Particular solutions in a convex triangle

The vertices are A(0, 0), B(7, 1) and C(0, 6), anticlockwise. Enclose the lowest eigenvalues of the continuum −∇² with hard walls.

Bounds are rounded outwards (lower ones down, upper ones up), and the relative error ε is rounded up.

In polar coordinates about a corner, with θ = 0 on the next side and continuous across the polygon, write [ν] = J_ν(1.07r) sin νθ. If ν is a multiple of 180°/angle, this vanishes on both adjacent sides. The sum u of the terms below solves −∇²u = 1.07²u exactly, and is fitted to be small on the walls. Every fit starts from an accurate finite-element estimate of the level.

corner | angle | terms | r, θ at (2, 2.5) | value there
A | 81.87° | 2.1[2.199] + 0.18[4.397] + 0.92[6.596] | 3.202, 43.2° | 0.973
B | 43.67° | 0.05[4.122] | 5.220, 18.8° | 0.019
C | 54.46° | 0.02[3.305] | 4.031, 29.7° | 0.008

side | u at its midpoint, corner by corner | proved bound on its size along the side
AB | −0.0012 | 0.0030
BC | −0.001 | 0.034
CA | −0.0007 | 0.0048

On the disc of radius 1.65 about (2, 2.5), the angular mean of u is 1.000 J₀(1.07r), whose square integrates to 1.000²π×1.65²(J₀² + J₁²), with J₀ = 0.360 and J₁ = 0.581 at the rim. So ‖u‖ ≥ 1.99. Then ε = (wall maximum)√area/‖u‖ ≤ 0.034√21/1.99 ≤ 0.079, and Moler–Payne puts a level between 1.07²/(1 ± ε), in [1.06, 1.25]. It is λ₁, since finite elements prove λ₂ ≥ 2.32. Longer sums, with the wavenumber refitted, give:

terms | relative error ε | lower | upper | time
8 | 0.017 | 1.122 | 1.162 | 50 ms
16 | 0.00072 | 1.1410 | 1.1428 | 70 ms
24 | 7.8×10⁻⁵ | 1.14180 | 1.14198 | 0.1 s
32 | 1.9×10⁻⁵ | 1.141867 | 1.141912 | 0.1 s
40 | 8.1×10⁻⁶ | 1.141880 | 1.141899 | 0.1 s
48 | 3.3×10⁻⁶ | 1.1418857 | 1.1418933 | 0.2 s

With one corner left out and all 24 terms placed at the others, ε is 0.00074 without A (ν = 2.199), 1.9×10⁻⁵ without B (ν = 4.122) and 1.4×10⁻⁵ without C (ν = 3.305).

Higher levels are enclosed in the same way, and numbered by finite-element bounds on their neighbours.

level | the one before ≤ | the next ≥ | ε, 48 terms | enclosure
2 | 1.15 | 2.91 | 1.3×10⁻⁵ | 2.352822 to 2.352885
3 | 2.36 | 3.90 | 1.8×10⁻⁵ | 2.94632 to 2.94643
4 | 2.95 | 4.68 | 3.1×10⁻⁵ | 3.96876 to 3.96902